LiN⁸⁺ at a bond length of 0.5: a lower bound from the local energy of a Jastrow function, built term by term from a shortlist

Two electrons move around these fixed nuclei, with positions (x, y, z) in bohr:
  1: charge 7 at (0, 0, −0.036)
  2: charge 3 at (0, 0, 0.464)
E is the ground-state energy. In atomic units, without the constant repulsion between the nuclei, H = −∇²/2 + V, where ∇ acts on the coordinates of both electrons, u is the distance between them, and V is 1/u plus the sum over electrons and nuclei of −(charge)/(distance). Write Δ for ∇².
A variational calculation with many Gaussians gives −57.143, a little above E (computed). The task is to prove a lower bound without a basis set.

Terms that are alike share a coefficient, and are written as sums:
  Σ is over all the nuclei
  Σ_A is over nucleus 1
  Σ_B is over nucleus 2
Inside a sum, a is an electron's distance from the nucleus. So |∇a| = 1 and Δa = 2/a. Also r² = x² + y² + z². A term for one electron stands for its sum over both.
Terms for both electrons depend on u and, inside a sum, on the electrons' distances a₁ and a₂ from the nucleus, on Hylleraas's coordinates s = a₁ + a₂ and t = a₁ − a₂, and on the scalar product h of their positions measured from it. In those terms p = a₁a₂, and c is h/p, the cosine of the angle between the electrons. Then
  |∇s|² = 2, |∇t|² = 2, |∇u|² = 2, |∇h|² = (s² + t²)/2, ∇s·∇t = 0, ∇s·∇u = s(1 − c)/u, ∇s·∇h = sc, ∇t·∇u = t(1 + c)/u, ∇t·∇h = −tc, ∇u·∇h = −u, Δs = 2s/p, Δt = −2t/p, Δu = 4/u, Δh = 0.

The local energy of φ = exp(−S) is
  W = Hφ/φ = V + ΔS/2 − |∇S|²/2.
For any state ψ, integration by parts gives ⟨ψ|H − W|ψ⟩ = ∫|∇ψ − ψ∇φ/φ|²/2 ≥ 0, so E ≥ inf W (Barta's inequality). Here S must be finite inside the region. It may have cusps, but no kink across a surface, which would add a delta function to W. W is concave in the coefficients of S, so optimizing them is a convex problem with one constraint for each configuration, and only a few constraints are active. Adding a multiple of f to S changes W at the rate Δf/2 − ∇S·∇f. It can raise the best bound by at most its coefficient times the sum of these rates, weighted by the active constraints' Lagrange multipliers. Limits are for ε → 0⁺. Where W diverges, the constraint is that its leading coefficient is not negative, and the rates are those of that coefficient. The rates use the printed coefficients. Multipliers and optimized values are only computed. The multipliers add up to 1, apart from those where W diverges, and negligible ones are left out. “Proved” means that W ≥ the bound was verified for all configurations by interval arithmetic on boxes, with 1/r as a coordinate far away, and with each pole bounded through its coefficient. In six dimensions that is costly, so only the last S is proved. To keep it affordable, the optimization holds the coefficient of each pole at a nucleus above 0.084, and that of 1/u above 0.15. The proved bound is rounded down, and the gaps and the final percentage come from the printed energies.

Start with S = α Σ_A(a) + β Σ_B(a), a product of orbitals on all the nuclei. W's poles at the nuclei must not be negative, so α ≥ 7 and β ≥ 3. But far away all the ∇a are parallel, so |∇S|² tends to at least 200, and the best bound is only −100. S needs each cusp only near its own nucleus.

The first new term comes from a scan of logarithms and reciprocals of sums over the nuclei, with constants sized from the charges and the variational calculation. Every candidate in turn is added, with all the coefficients roughly optimized, and one is picked by how much of the gap to the computed E it closes, with a penalty for its length. The other candidates shown are sampled afterwards, favouring those that gain, but leaving out any that beat it or nearly tie.

Round 1. About 60 candidates are tried for a term γf, including these:
  f = ln(Σ(1/(0.3 + a)⁴)), for which, with m for the sum, ∇m = Σ((−4/(0.3 + a)⁵)∇a), Δm = Σ(20/(0.3 + a)⁶ − 8/(a(0.3 + a)⁵)) and Δf = Δm/m − |∇m|²/m².
  f = ln(Σ(exp(−15a))), for which, with m for the sum, ∇m = Σ((−15 exp(−15a))∇a), Δm = Σ((225 − 30/a) exp(−15a)) and Δf = Δm/m − |∇m|²/m².
  f = ln(2 Σ_A(exp(−4a)) + Σ_B(exp(−4a))).
  f = ln(Σ(1/(1 + a)⁴)), for which, with m for the sum, ∇m = Σ((−4/(1 + a)⁵)∇a), Δm = Σ(20/(1 + a)⁶ − 8/(a(1 + a)⁵)) and Δf = Δm/m − |∇m|²/m².
With all the coefficients optimized again:
  f | best γ | bound
  ln(Σ(1/(0.3 + a)⁴)) | −0.32 | −66.9
  ln(Σ(exp(−15a))) | −0.15 | −67.4
  ln(2 Σ_A(exp(−4a)) + Σ_B(exp(−4a))) | −0.98 | −60.4
  ln(Σ(1/(1 + a)⁴)) | −1.2 | −63.7
Keep ln(2 Σ_A(exp(−4a)) + Σ_B(exp(−4a))), so that S = α Σ_A(a) + β Σ_B(a) + γ ln(2 Σ_A(exp(−4a)) + Σ_B(exp(−4a))).
Refined further, the optimum has γ ≈ −0.986, β ≈ −0.013 and α ≈ 3.39, and before rounding gives inf W ≈ −60.4 (computed), which leaves a gap of 3.3 to the computed E.
At the optimum, the active constraints are:
  (1) electron 1 at (−0.24, 0, 0.03), 0.25 from nucleus 1; electron 2 at (0.24, 0, 0.03), 0.25 from nucleus 1; u ≈ 0.48: multiplier 0.91
  (2) electron 1 at (0.12, 0, 0.02), 0.13 from nucleus 1; electron 2 at (0, 0, 0.62), 0.16 from nucleus 2; u ≈ 0.61: multiplier 0.09
  (3) electron 1 at (ε, 0, −0.036), on nucleus 1; electron 2 at (0.01, 0, 0.78), 0.32 from nucleus 2; u ≈ 0.82: εW → α − 3.75γ − 7 (to three digits), multiplier 5.7

Later terms often gain nothing until others are there, so a larger search, which is not shown, first makes a shortlist. From about 220 simple terms, sized in the same way, it adds many to S, picking each to reduce the mean square of W's shortfall below a goal near the computed E. It then drops the least useful of them until eight are left, and repeats the adding and dropping twice more.
The later rounds go back to the S of round 1, and only decide in what order to add these terms, and when to stop. Each optimizes roughly with every unused one, then fully with the three that look best, and keeps the best of those. Their pairs are tried too, and the best pair is kept instead if it does clearly better and none of the three gains much alone. Only then are the pairs shown, without near-ties. A few other terms are drawn at random for comparison. They are never kept, and are left out if they nearly tie with the best of the three, or beat it.

Round 2. The shortlist has eight candidates for a term δf, and these look best:
  f = z/(0.1 + r²), Δf = 8r²z/(0.1 + r²)³ − 10z/(0.1 + r²)².
  f = ln(0.5 + u), Δf = 4/(u(0.5 + u)) − 2/(0.5 + u)².
  f = Σ(h/(0.2 + s)²), Δf = Σ(−4hs/(p(0.2 + s)³) − 4sc/(0.2 + s)³ + 12h/(0.2 + s)⁴).
Others, for comparison:
  f = Σ_A(h²/(0.2 + s)⁴), Δf = Σ_A((s² + t²)/(0.2 + s)⁴ − 8h²s/(p(0.2 + s)⁵) − 16hsc/(0.2 + s)⁵ + 40h²/(0.2 + s)⁶).
  f = ln(Σ(1/(0.01 + a²))), for which, with m for the sum, ∇m = Σ((−2a/(0.01 + a²)²)∇a), Δm = Σ(8a²/(0.01 + a²)³ − 6/(0.01 + a²)²) and Δf = Δm/m − |∇m|²/m².
With all the coefficients optimized again:
  f | rates at (1), (2), (3) | weighted sum | best δ | bound
  z/(0.1 + r²) | −16, −22, 0 | −17 | −0.024 | −60.1
  ln(0.5 + u) | −11, −3.3, 0 | −10 | −0.072 | −59.8
  Σ(h/(0.2 + s)²) | 8.6, 3.9, 0 | 8.2 | 0.055 | −60.0
  Σ_A(h²/(0.2 + s)⁴) | −1.1, 0.27, 0 | −0.98 | −0.27 | −60.2
  ln(Σ(1/(0.01 + a²))) | 57, 29, 0 | 54 | 0.0060 | −60.2
Keep ln(0.5 + u), so that S = α Σ_A(a) + β Σ_B(a) + γ ln(2 Σ_A(exp(−4a)) + Σ_B(exp(−4a))) + δ ln(0.5 + u).
Refined further, the optimum has δ ≈ −0.0718, γ ≈ −1.07, β ≈ 0.00545 and α ≈ 3.08, and before rounding gives inf W ≈ −59.8 (computed), which leaves a gap of 2.7.
At the optimum, the active constraints are:
  (1) electron 1 at (0.1, 0, 0.02), 0.11 from nucleus 1; electron 2 at (0.66, 0, 0.06), 0.67 from nucleus 1; u ≈ 0.56: multiplier 0.51
  (2) electron 1 at (0.075, 0, 0.041), 0.11 from nucleus 1; electron 2 at (0.02, 0.001, 0.865), 0.40 from nucleus 2; u ≈ 0.83: multiplier 0.45
  (3) electron 1 at (0.25, 0, 0.03), 0.26 from nucleus 1; electron 2 at (−0.25, 0, 0.03), 0.26 from nucleus 1; u ≈ 0.50: multiplier 0.04
  (4) electron 1 at (ε, 0, −0.036), on nucleus 1; electron 2 at (0.76, 0, −0.03), 0.76 from nucleus 1; u ≈ 0.76: εW → α − 3.75γ − 7 (to three digits), multiplier 3.5

Round 3. The shortlist has seven candidates for a term ηf, and these look best:
  f = Σ_A(t²/(0.5 + u)), Δf = Σ_A(4/(0.5 + u) − 4t²/(p(0.5 + u)) − 4t²(2 + c)/(u(0.5 + u)²) + 4t²/(0.5 + u)³).
  f = z/(0.1 + r²).
  f = Σ_A(t²/(0.3 + u)), Δf = Σ_A(4/(0.3 + u) − 4t²/(p(0.3 + u)) − 4t²(2 + c)/(u(0.3 + u)²) + 4t²/(0.3 + u)³).
Others, for comparison:
  f = Σ(u³/(1 + s)³), Δf = Σ(24u/(1 + s)³ − 18su(1 − c)/(1 + s)⁴ − 6su³/(p(1 + s)⁴) + 24u³/(1 + s)⁵).
  f = ln(Σ(1/(0.1 + a²))), for which, with m for the sum, ∇m = Σ((−2a/(0.1 + a²)²)∇a), Δm = Σ(8a²/(0.1 + a²)³ − 6/(0.1 + a²)²) and Δf = Δm/m − |∇m|²/m².
  f = Σ_B(1/((0.1 + a₁²)(0.1 + a₂²))).
With all the coefficients optimized again:
  f | rates at (1), (2), (3), (4) | weighted sum | best η | bound
  Σ_A(t²/(0.5 + u)) | −8.0, −9.9, 2, −1.2 | −13 | −0.17 | −59.23
  z/(0.1 + r²) | −31, −49, −14, 0 | −38 | −0.026 | −59.31
  Σ_A(t²/(0.3 + u)) | −10, −12, 2.5, −1.4 | −15 | −0.15 | −59.14
  Σ(u³/(1 + s)³) | 1.9, 0.51, −2.0, −0.14 | 0.63 | no gain (meaning under about 1% of what is left to gain)
  ln(Σ(1/(0.1 + a²))) | 4.7, 3.7, 15, 0 | 4.7 | 0.032 | −59.72
  Σ_B(1/((0.1 + a₁²)(0.1 + a₂²))) | 39, 110, 100, 0 | 73 | 0.00063 | −59.75
Keep Σ_A(t²/(0.3 + u)), so that S = α Σ_A(a) + β Σ_B(a) + γ ln(2 Σ_A(exp(−4a)) + Σ_B(exp(−4a))) + δ ln(0.5 + u) + η Σ_A(t²/(0.3 + u)).
Refined further, the optimum has η ≈ −0.143, δ ≈ −0.165, γ ≈ −1.01, β ≈ 0.00852 and α ≈ 3.29, and before rounding gives inf W ≈ −59.15 (computed), which leaves a gap of 2.0.
At the optimum, the active constraints are:
  (1) electron 1 at (0.12, 0.08, 0.03), 0.16 from nucleus 1; electron 2 at (0.38, 0, 0.07), 0.39 from nucleus 1; u ≈ 0.27: multiplier 0.51
  (2) electron 1 at (−0.06, 0.23, 0.05), 0.25 from nucleus 1; electron 2 at (0.23, 0, 0.05), 0.25 from nucleus 1; u ≈ 0.37: multiplier 0.34
  (3) electron 1 at (0.2, 0, 0.03), 0.21 from nucleus 1; electron 2 at (0.01, 0, 0.7), 0.24 from nucleus 2; u ≈ 0.70: multiplier 0.14
  (4) electron 1 at (0.27, 0, 0.01), 0.27 from nucleus 1; electron 2 at (−1/ε, 0, −0.1/ε), far away: multiplier 0.01
  (5) electron 1 at (ε², 0, −0.036), on nucleus 1; electron 2 at (0.5ε, 0, −0.036 − 0.8ε), on nucleus 1; u → 0: ε²W → α − 3.75γ − 7 (to three digits), multiplier 5.4

Round 4. The shortlist has six candidates for a term ζf, and those that look best include these:
  f = Σ_A(ln(0.2 + s)), Δf = Σ_A(2s/(p(0.2 + s)) − 2/(0.2 + s)²).
  f = z/(0.1 + r²).
Others, for comparison:
  f = ln(10 Σ_A(exp(−15a)) + Σ_B(exp(−15a))).
  f = Σ(u²/(0.3 + s)), Δf = Σ(12/(0.3 + s) − 4s(1 − c)/(0.3 + s)² − 2su²/(p(0.3 + s)²) + 4u²/(0.3 + s)³).
  f = z/√(0.01 + r²), Δf = 3r²z/((0.01 + r²)²√(0.01 + r²)) − 5z/((0.01 + r²)√(0.01 + r²)).
  f = Σ_B(h/(0.3 + s)³), Δf = Σ_B(−6hs/(p(0.3 + s)⁴) − 6sc/(0.3 + s)⁴ + 24h/(0.3 + s)⁵).
One more from the shortlist is left out, because its weighted sum of rates is unreliable.
With all the coefficients optimized again:
  f | rates at (1), (2), (3), (4), (5) | weighted sum | best ζ | bound
  Σ_A(ln(0.2 + s)) | −8.0, −9.5, −7.7, 0, 5.0 | 19 | 0.049 | −58.59
  z/(0.1 + r²) | −26, −23, −9.1, −3.5, 0 | −22 | −0.019 | −58.90
  ln(10 Σ_A(exp(−15a)) + Σ_B(exp(−15a))) | 72, 79, 77, 160, −15 | −5.0 | −0.026 | −59.04
  Σ(u²/(0.3 + s)) | 10, −3.3, −5.2, −39, 0 | 2.9 | no gain
  z/√(0.01 + r²) | −17, −11, −9.5, −1.9, 0 | −14 | −0.021 | −58.99
  Σ_B(h/(0.3 + s)³) | −0.98, 0.72, 2.6, 0, 0 | 0.11 | no gain
Keep Σ_A(ln(0.2 + s)), so that S = α Σ_A(a) + β Σ_B(a) + γ ln(2 Σ_A(exp(−4a)) + Σ_B(exp(−4a))) + δ ln(0.5 + u) + η Σ_A(t²/(0.3 + u)) + ζ Σ_A(ln(0.2 + s)).
Refined further, the optimum has ζ ≈ 0.049, η ≈ −0.177, δ ≈ −0.156, γ ≈ −0.948, β ≈ 0.0996 and α ≈ 3.29, and before rounding gives inf W ≈ −58.59 (computed), which leaves a gap of 1.4.
At the optimum, the active constraints are:
  (1) electron 1 at (−0.08, 0.16, 0.01), 0.18 from nucleus 1; electron 2 at (0.17, 0, 0.01), 0.18 from nucleus 1; u ≈ 0.30: multiplier 0.49
  (2) electron 1 at (0.083, 0.001, −0.064), 0.088 from nucleus 1; electron 2 at (0.251, 0, 0.05), 0.27 from nucleus 1; u ≈ 0.20: multiplier 0.42
  (3) electron 1 at (0, 0, 0.58), 0.12 from nucleus 2; electron 2 at (0.16, 0, −0.02), 0.16 from nucleus 1; u ≈ 0.62: multiplier 0.09
  (4) electron 1 at (ε, 0, −0.036), on nucleus 1; electron 2 at (0.015 + ε, 0, −0.035), 0.015 from nucleus 1; u ≈ 0.015: εW → α − 3.75γ − 0.0954η + 4.65ζ − 7 (to three digits), multiplier 0.91

Round 5. The shortlist has five candidates for a term κf, and those that look best include these:
  f = ln(10 Σ_A(exp(−4a)) + Σ_B(exp(−4a))).
  f = Σ_A(t²u/(0.3 + s)²), Δf = Σ_A(4t²(2 + c)/(u(0.3 + s)²) + 4u/(0.3 + s)² − 4t²u/(p(0.3 + s)²) + 4st²(c − 1)/(u(0.3 + s)³) − 4st²u/(p(0.3 + s)³) + 12t²u/(0.3 + s)⁴).
Others, for comparison:
  f = Σ_B(u²/(0.3 + s)²), Δf = Σ_B(12/(0.3 + s)² − 8s(1 − c)/(0.3 + s)³ − 4su²/(p(0.3 + s)³) + 12u²/(0.3 + s)⁴).
  f = Σ(t²/(0.2 + s)³), Δf = Σ(4/(0.2 + s)³ − 4t²/(p(0.2 + s)³) − 6st²/(p(0.2 + s)⁴) + 24t²/(0.2 + s)⁵).
  f = Σ_A(t²/(0.2 + s)³), Δf = Σ_A(4/(0.2 + s)³ − 4t²/(p(0.2 + s)³) − 6st²/(p(0.2 + s)⁴) + 24t²/(0.2 + s)⁵).
One more from the shortlist is left out, because its weighted sum of rates is unreliable.
With all the coefficients optimized again:
  f | rates at (1), (2), (3), (4) | weighted sum | best κ | bound
  ln(10 Σ_A(exp(−4a)) + Σ_B(exp(−4a))) | 8.69, −5.48, 12.8, −3.95 | −0.49 | −0.92 | −58.23
  Σ_A(t²u/(0.3 + s)²) | 1.4, 1.8, 0.035, −0.0048 | 1.4 | 0.033 | −58.55
  Σ_B(u²/(0.3 + s)²) | −0.60, 3.1, −9.6, 0 | 0.14 | no gain
  Σ(t²/(0.2 + s)³) | 13, 4.6, 9.1, −3.3 | 6.1 | no gain
  Σ_A(t²/(0.2 + s)³) | 11, 3.5, 4.6, −3.3 | 4.3 | no gain
Keep ln(10 Σ_A(exp(−4a)) + Σ_B(exp(−4a))), so that S = α Σ_A(a) + β Σ_B(a) + γ ln(2 Σ_A(exp(−4a)) + Σ_B(exp(−4a))) + δ ln(0.5 + u) + η Σ_A(t²/(0.3 + u)) + ζ Σ_A(ln(0.2 + s)) + κ ln(10 Σ_A(exp(−4a)) + Σ_B(exp(−4a))).
Refined further, the optimum has κ ≈ −0.945, ζ ≈ 0.0518, η ≈ −0.189, δ ≈ −0.152, γ ≈ −0.423, β ≈ 0.146 and α ≈ 1.51, and before rounding gives inf W ≈ −58.23 (computed), which leaves a gap of 1.1.
At the optimum, the active constraints are:
  (1) electron 1 at (0.093, 0.001, −0.089), 0.11 from nucleus 1; electron 2 at (0.224, 0, 0.141), 0.29 from nucleus 1; u ≈ 0.26: multiplier 0.89
  (2) electron 1 at (−0.2, 0.02, 0.08), 0.23 from nucleus 1; electron 2 at (0.2, 0, 0.08), 0.23 from nucleus 1; u ≈ 0.40: multiplier 0.11
  (3) electron 1 at (ε, 0, −0.036), on nucleus 1; electron 2 at (0.007 + ε, 0, −0.041), 0.0086 from nucleus 1; u ≈ 0.0086: εW → α − 3.75γ − 0.0558η + 4.79ζ − 3.95κ − 7 (to three digits), multiplier 0.87
  (4) electron 1 at (ε, 0, 0.464), on nucleus 2; electron 2 at (0.19, 0, −0.03), 0.19 from nucleus 1; u ≈ 0.53: εW → β − 3.15γ − 1.7κ − 3 (to three digits), multiplier 0.15

Round 6. The shortlist has four candidates for a term νf, and these look best:
  f = Σ(h/(0.2 + s)²).
  f = z/(0.1 + r²).
  f = Σ_A(t²u/(0.3 + s)²).
Others, for comparison:
  f = ln(Σ(1/(0.3 + a))), for which, with m for the sum, ∇m = Σ((−1/(0.3 + a)²)∇a), Δm = Σ(2/(0.3 + a)³ − 2/(a(0.3 + a)²)) and Δf = Δm/m − |∇m|²/m².
  f = Σ_B(t²/(0.2 + s + u)), Δf = Σ_B(4/(0.2 + s + u) − 4t²/(p(0.2 + s + u)) − 4t²(2 + c)/(u(0.2 + s + u)²) − 2st²/(p(0.2 + s + u)²) + 4st²(1 − c)/(u(0.2 + s + u)³) + 8t²/(0.2 + s + u)³).
With all the coefficients optimized again:
  f | rates at (1), (2), (3), (4) | weighted sum | best ν | bound
  Σ(h/(0.2 + s)²) | −5.1, 6.7, 0, 0 | −3.8 | −0.046 | −58.09
  z/(0.1 + r²) | 30, −45, 0, 0 | 22 | 0.025 | −57.84
  Σ_A(t²u/(0.3 + s)²) | 1.1, 1.4, −0.0016, 0 | 1.1 | 0.037 | −58.19
  ln(Σ(1/(0.3 + a))) | 3.1, 6.4, −2.4, −2.4 | 1.0 | 0.091 | −58.18
  Σ_B(t²/(0.2 + s + u)) | 0.0757, 1.36, 0, −1.02 | 0.064 | no gain
Keep z/(0.1 + r²), so that S = α Σ_A(a) + β Σ_B(a) + γ ln(2 Σ_A(exp(−4a)) + Σ_B(exp(−4a))) + δ ln(0.5 + u) + η Σ_A(t²/(0.3 + u)) + ζ Σ_A(ln(0.2 + s)) + κ ln(10 Σ_A(exp(−4a)) + Σ_B(exp(−4a))) + νz/(0.1 + r²).
Refined further, the optimum has ν ≈ 0.0249, κ ≈ −1.45, ζ ≈ 0.111, η ≈ −0.268, δ ≈ −0.17, γ ≈ −0.0969, β ≈ 0.47 and α ≈ 0.495, and before rounding gives inf W ≈ −57.84 (computed), which leaves a gap of 0.70.
At the optimum, the active constraints are:
  (1) electron 1 at (0.02, 0.19, 0.03), 0.20 from nucleus 1; electron 2 at (0.19, 0, 0.03), 0.20 from nucleus 1; u ≈ 0.25: multiplier 0.42
  (2) electron 1 at (0.079, 0, −0.096), 0.099 from nucleus 1; electron 2 at (0.193, 0, 0.077), 0.22 from nucleus 1; u ≈ 0.21: multiplier 0.34
  (3) electron 1 at (0.23, 0, −0.05), 0.23 from nucleus 1; electron 2 at (0.24, 0, 0.4), 0.25 from nucleus 2; u ≈ 0.45: multiplier 0.2
  (4) electron 1 at (0, 0, −0.45), 0.41 from nucleus 1; electron 2 at (0, 0, 1/ε), far away: multiplier 0.02
  (5) electron 1 at (0, 0, 0.69), 0.23 from nucleus 2; electron 2 at (0, 0, −1/ε), far away: multiplier 0.02
  (6) electron 1 at (ε, 0, −0.036), on nucleus 1; electron 2 at (0.19, 0, −0.24), 0.28 from nucleus 1; u ≈ 0.28: εW → α − 3.75γ − 0.963η + 2.09ζ − 3.95κ − 7 (to three digits), multiplier 2.7

Round 7. The shortlist has three candidates for a term τf:
  f = Σ_A(t²u/(0.3 + s)²).
  f = Σ(h/(0.2 + s)²).
  f = Σ_A(t²/(0.5 + u)).
Others, for comparison:
  f = Σ_B(t²/(0.2 + s + u)).
  f = ln(0.5 Σ_A(exp(−15a)) + Σ_B(exp(−15a))).
With all the coefficients optimized again:
  f | rates at (1), (2), (3), (4), (5), (6) | weighted sum | best τ | bound
  Σ_A(t²u/(0.3 + s)²) | 1.03, 1.11, 1.54, 7.41, 11.4, −0.687 | −0.36 | no gain
  Σ(h/(0.2 + s)²) | −1.7, −5.9, −3.4, 0, 0, 0 | −3.4 | −0.032 | −57.76
  Σ_A(t²/(0.5 + u)) | 2.65, 0.752, 1.39, 12.2, 14.1, −0.716 | 0.24 | 0.14 | −57.83
  Σ_B(t²/(0.2 + s + u)) | 1.4, 0.24, 0.11, 7.2, 2.9, 0 | 0.89 | 0.013 | −57.83
  ln(0.5 Σ_A(exp(−15a)) + Σ_B(exp(−15a))) | 59, −2.7, 33, 190, 160, −15 | −3.0 | no gain
Keep Σ(h/(0.2 + s)²), so that S = α Σ_A(a) + β Σ_B(a) + γ ln(2 Σ_A(exp(−4a)) + Σ_B(exp(−4a))) + δ ln(0.5 + u) + η Σ_A(t²/(0.3 + u)) + ζ Σ_A(ln(0.2 + s)) + κ ln(10 Σ_A(exp(−4a)) + Σ_B(exp(−4a))) + νz/(0.1 + r²) + τ Σ(h/(0.2 + s)²).
Refined further, the optimum has τ ≈ −0.0303, ν ≈ 0.025, κ ≈ −1.48, ζ ≈ 0.112, η ≈ −0.264, δ ≈ −0.194, γ ≈ −0.0854, β ≈ 0.468 and α ≈ 0.455, and before rounding gives inf W ≈ −57.76 (computed), which leaves a gap of 0.62.
At the optimum, the active constraints with the largest multipliers, apart from those where W diverges, are:
  (1) electron 1 at (−0.18, 0, 0.05), 0.20 from nucleus 1; electron 2 at (0.18, 0, 0.05), 0.20 from nucleus 1; u ≈ 0.36: multiplier 0.54
  (2) electron 1 at (0.22, 0, −0.02), 0.22 from nucleus 1; electron 2 at (0.22, 0, 0.4), 0.23 from nucleus 2; u ≈ 0.42: multiplier 0.17
  (3) electron 1 at (0, 0, −0.09), 0.054 from nucleus 1; electron 2 at (0, 0, −0.21), 0.17 from nucleus 1; u ≈ 0.12: multiplier 0.16
  (4) electron 1 at (0.13, 0, −0.06), 0.13 from nucleus 1; electron 2 at (0.19, 0, 0.12), 0.25 from nucleus 1; u ≈ 0.19: multiplier 0.08

Round 8. The shortlist has two candidates for a term ξf:
  f = Σ_A(t²/(0.5 + u)).
  f = Σ_A(t²u/(0.3 + s)²).
Another, for comparison:
  f = Σ(h/(1 + s)²), Δf = Σ(−4hs/(p(1 + s)³) − 4sc/(1 + s)³ + 12h/(1 + s)⁴).
With all the coefficients optimized again:
  f | best ξ | bound
  Σ_A(t²/(0.5 + u)) | 0.13 | −57.73
  Σ_A(t²u/(0.3 + s)²) | no gain
  Σ(h/(1 + s)²) | 0.042 | −57.75
One pair, as ξf + θg:
  f | g | best ξ, θ | bound
  Σ_A(t²/(0.5 + u)) | Σ_A(t²u/(0.3 + s)²) | 0.60, −0.090 | −57.68
Keep Σ_A(t²/(0.5 + u)) and Σ_A(t²u/(0.3 + s)²), so that S = α Σ_A(a) + β Σ_B(a) + γ ln(2 Σ_A(exp(−4a)) + Σ_B(exp(−4a))) + δ ln(0.5 + u) + η Σ_A(t²/(0.3 + u)) + ζ Σ_A(ln(0.2 + s)) + κ ln(10 Σ_A(exp(−4a)) + Σ_B(exp(−4a))) + νz/(0.1 + r²) + τ Σ(h/(0.2 + s)²) + ξ Σ_A(t²/(0.5 + u)) + θ Σ_A(t²u/(0.3 + s)²).
Refined further, the optimum has θ ≈ −0.0889, ξ ≈ 0.592, τ ≈ −0.0353, ν ≈ 0.029, κ ≈ −1.56, ζ ≈ 0.102, η ≈ −0.654, δ ≈ −0.201, γ ≈ −0.0844, β ≈ 0.507 and α ≈ 0.118, and before rounding gives inf W ≈ −57.68 (computed), which leaves a gap of 0.54.

With the coefficients rounded one at a time, optimizing the rest again, and with room left for the interval arithmetic,
  S = 0.047 Σ_A(a) + 0.52 Σ_B(a) − 0.06 ln(2 Σ_A(exp(−4a)) + Σ_B(exp(−4a))) − 0.205 ln(0.5 + u) − 0.67 Σ_A(t²/(0.3 + u)) + 0.106 Σ_A(ln(0.2 + s)) − 1.6 ln(10 Σ_A(exp(−4a)) + Σ_B(exp(−4a))) + 0.03z/(0.1 + r²) − 0.04 Σ(h/(0.2 + s)²) + 0.6 Σ_A(t²/(0.5 + u)) − 0.09 Σ_A(t²u/(0.3 + s)²)
is proved to give E ≥ −57.73. Without the electrons' repulsion the energy would be −61.31 (computed), so the bound recovers about 86% of what the repulsion adds.